A sum of squares for spinless fermions on a triangle with three tails

The c are fermion operators, and n = c†c. There are N particles. Enclose the lowest eigenvalue E₀ of
  (a) H = n₁n₂ + n₁n₃ + n₁n₄ + n₂n₃ + n₂n₅ + n₃n₆ − (2c†₁c₂ + 2c†₁c₃ + c†₁c₄ + 2c†₂c₃ + c†₂c₅ + c†₃c₆ + h.c.); N = 4
  (b) H = −n₁n₂ − n₁n₃ − 2n₁n₄ − n₂n₃ − 2n₂n₅ − 2n₃n₆ − (3c†₁c₂ + 3c†₁c₃ + c†₁c₄ + 3c†₂c₃ + c†₂c₅ + c†₃c₆ + h.c.); N = 4

Bounds are rounded outwards (lower ones down, upper ones up). Unless stated otherwise, percentages come from the rounded numbers as printed.

(a) The aim is to write the energy as a constant plus squares A†A, whose means cannot be negative. H is unchanged by complex conjugation and the site permutations (1 2 3)(4 5 6) and (1 2)(4 5). Average the ground state over the group that these generate, and write ≃ between operators that then have equal means. Then H ≃ −12c†₁c₂ − 6c†₁c₄ + 3n₁n₂ + 3n₁n₄. Take
  A₁ = 10c†₁ + 11n₁c†₂ + 9n₁c†₃ + n₂c†₃ + 2n₃c†₂
    A₁†A₁ = 100 + 102n₁ + n₂ + 4n₃ − 103n₁n₂ − 37n₁n₃ − 5n₂n₃ − 62n₁n₂n₃ − (110c†₁c₂ + 90c†₁c₃ + 2c†₂c₃ + 128n₁c†₂c₃ + 10n₂c†₁c₃ + 20n₃c†₁c₂ + h.c.) ≃ 100 + 107n₁ − 404c†₁c₂ − 145n₁n₂ − 316n₁c†₂c₃ − 62n₁n₂n₃
  A₂ = 7 − n₂ − 7n₅ − 2c†₂c₅ (a G condition, as squares of one-body operators are called)
    A₂†A₂ = 49 − 13n₂ − 45n₅ + 10n₂n₅ − (12c†₂c₅ + h.c.) ≃ 49 − 13n₁ − 45n₄ − 24c†₁c₄ + 10n₁n₄
  A₃ = c†₁c†₂ + c†₁c†₃ (a Q condition, as squares of pairs c†c† are called)
    A₃†A₃ = 2 − 2n₁ − n₂ − n₃ + n₁n₂ + n₁n₃ − (c†₂c₃ − n₁c†₂c₃ + h.c.) ≃ 2 − 4n₁ − 2c†₁c₂ + 2n₁n₂ + 2n₁c†₂c₃
  (Σn − 4) ≃ −4 + 3n₁ + 3n₄, whose mean is 0
Let W = A₁†A₁ + 15A₂†A₂ + 158A₃†A₃ + 240(Σn − 4), and compare it with the energy term by term:
operator | coefficient in W | in 60H
c†₁c₂ | −404 + 158·(−2) = −720 | −720
c†₁c₄ | 15·(−24) = −360 | −360
n₁n₂ | −145 + 158·2 = 171 | 180
n₁n₄ | 15·10 = 150 | 180
n₁ | 107 + 15·(−13) + 158·(−4) + 240·3 = 0 | 0
n₁c†₂c₃ | −316 + 158·2 = 0 | 0
n₁n₂n₃ | −62 | 0
n₄ | 15·(−45) + 240·3 = 45 | 0
1 | 100 + 15·49 + 158·2 + 240·(−4) = 191 | 0
So 60H ≃ W − 191 − 45n₄ + 9n₁n₂ + 30n₁n₄ + 62n₁n₂n₃. As ⟨W⟩ ≥ 0 and products of n's have means in [0, 1] and the other terms in [−½, ½], E₀ ≥ (−191 − 45)/60 = −59/15 ≥ −3.9334.

For an upper bound, take the state (unnormalized; a ket lists its sites' occupations, and its own creation operators stand in the order of those sites):
  |111100⟩ + |111010⟩ + |111001⟩ − 2|110101⟩ − 2|110011⟩ + 2|101110⟩ − 2|101011⟩ + 7|100111⟩ + 2|011110⟩ + 2|011101⟩ + 7|010111⟩ + 7|001111⟩ on sites 1, 2, 3, 4, 5 and 6, with ⟨c†₁c₂⟩ = ⟨c†₁c₃⟩ = ⟨c†₂c₃⟩ = 53/174, ⟨c†₁c₄⟩ = ⟨c†₂c₅⟩ = ⟨c†₃c₆⟩ = 16/87, ⟨n₁n₂⟩ = ⟨n₁n₃⟩ = ⟨n₂n₃⟩ = 11/174, ⟨n₁n₄⟩ = ⟨n₂n₅⟩ = ⟨n₃n₆⟩ = 1/3
This gives −12·(53/174) − 6·(16/87) = −138/29 from the hopping and 3·(11/174) + 3·(1/3) = 69/58 from the interaction. So ⟨H⟩ = −207/58 ≤ −3.5689.

Hence −3.9334 ≤ E₀ ≤ −3.5689, a gap of 7.7% of the energy that the trial state gains by hopping (4.759). Numerically (uncertified) E₀ ≈ −3.5995, so the lower bound has 92% of the slack. Of the unrounded lower bound's slack in the ground state, in shares rounded to add up, the squares in turn hold 7%, 27%, 0%, and the leftover terms 66%.

(b) Average as before. Then H ≃ −18c†₁c₂ − 6c†₁c₄ − 3n₁n₂ − 6n₁n₄. Take
  A₁ = 6c†₁ + 5c†₂ + 6c†₃ + n₃c†₂ − n₆c†₃
    A₁†A₁ = 97 − 36n₁ − 25n₂ − 25n₃ − 11n₆ − 11n₂n₃ + 11n₃n₆ − (30c†₁c₂ + 36c†₁c₃ + 36c†₂c₃ + 6n₃c†₁c₂ − 6n₆c†₁c₃ − 6n₆c†₂c₃ + h.c.) ≃ 97 − 86n₁ − 11n₄ − 204c†₁c₂ − 11n₁n₂ + 11n₁n₄ − 12n₁c†₂c₃ + 24n₄c†₁c₂
  A₂ = 3n₃ + 4c†₂c₃ − 3c†₃c₁ − 2c†₅c₂ − 4n₂n₅
    A₂†A₂ = 9n₁ + 4n₂ + 25n₃ − 9n₁n₃ − 16n₂n₃ + 12n₂n₅ − 24n₂n₃n₅ − (9c†₁c₃ + 6n₃c†₂c₅ + 16n₅c†₂c₃ + 6c†₁c†₅c₃c₂ − 12n₂n₅c†₁c₃ + h.c.) ≃ 38n₁ − 18c†₁c₂ − 25n₁n₂ + 12n₁n₄ − 12n₂c†₁c₄ − 32n₄c†₁c₂ − 12c†₁c†₂c₄c₃ − 24n₁n₂n₄ + 24n₁n₄c†₂c₃
  A₃ = n₁ − 12n₃ − c†₁c₂ + 6c†₃c₆ + 12n₃n₆
    A₃†A₃ = n₁ + n₂ + 144n₃ + 36n₆ − n₁n₂ − 24n₁n₃ − 180n₃n₆ + 24n₁n₃n₆ − (c†₁c₂ + 72c†₃c₆ − 6n₁c†₃c₆ − 12n₃c†₁c₂ + 6c†₁c†₆c₃c₂ + 12n₃n₆c†₁c₂ + h.c.) ≃ 146n₁ + 36n₄ − 2c†₁c₂ − 144c†₁c₄ − 25n₁n₂ − 180n₁n₄ + 24n₁c†₂c₃ + 12n₂c†₁c₄ + 12c†₁c†₂c₄c₃ + 24n₁n₂n₄ − 24n₁n₄c†₂c₃
  (Σn − 4) ≃ −4 + 3n₁ + 3n₄, whose mean is 0
Let W = 2A₁†A₁ + A₂†A₂ + A₃†A₃ − 4(Σn − 4):
operator | in W | in 24H
c†₁c₂ | 2·(−204) − 18 − 2 = −428 | −432
c†₁c₄ | −144 | −144
n₁n₂ | 2·(−11) − 25 − 25 = −72 | −72
n₁n₄ | 2·11 + 12 − 180 = −146 | −144
n₁ | 2·(−86) + 38 + 146 − 4·3 = 0 | 0
n₁c†₂c₃ | 2·(−12) + 24 = 0 | 0
n₄c†₁c₂ | 2·24 − 32 = 16 | 0
n₄ | 2·(−11) + 36 − 4·3 = 2 | 0
n₂c†₁c₄ | −12 + 12 = 0 | 0
n₁n₂n₄ | −24 + 24 = 0 | 0
c†₁c†₂c₄c₃ | −12 + 12 = 0 | 0
n₁n₄c†₂c₃ | 24 − 24 = 0 | 0
1 | 2·97 − 4·(−4) = 210 | 0
So 24H ≃ W − 210 − 2n₄ − 4c†₁c₂ + 2n₁n₄ − 16n₄c†₁c₂. Thus E₀ ≥ (−210 − 2 − 2 − 8)/24 = −37/4 = −9.25.

For an upper bound, take the state:
  |111100⟩ + |111010⟩ + |111001⟩ − 2|110101⟩ − 2|110011⟩ + 2|101110⟩ − 2|101011⟩ + 5|100111⟩ + 2|011110⟩ + 2|011101⟩ + 5|010111⟩ + 5|001111⟩ on sites 1, 2, 3, 4, 5 and 6, with ⟨c†₁c₂⟩ = ⟨c†₁c₃⟩ = ⟨c†₂c₃⟩ = 29/102, ⟨c†₁c₄⟩ = ⟨c†₂c₅⟩ = ⟨c†₃c₆⟩ = 4/17, ⟨n₁n₂⟩ = ⟨n₁n₃⟩ = ⟨n₂n₃⟩ = 11/102, ⟨n₁n₄⟩ = ⟨n₂n₅⟩ = ⟨n₃n₆⟩ = 1/3
This gives −18·(29/102) − 6·(4/17) = −111/17 from the hopping and −3·(11/102) − 6·(1/3) = −79/34 from the interaction. So ⟨H⟩ = −301/34 ≤ −8.8529.

Hence −9.25 ≤ E₀ ≤ −8.8529, a gap of 6.1% of the energy that the trial state gains by hopping (6.529). Numerically E₀ ≈ −8.8558, so the lower bound has over 99% of the slack. The squares hold 17%, 21%, 6%, and the leftover terms 56%.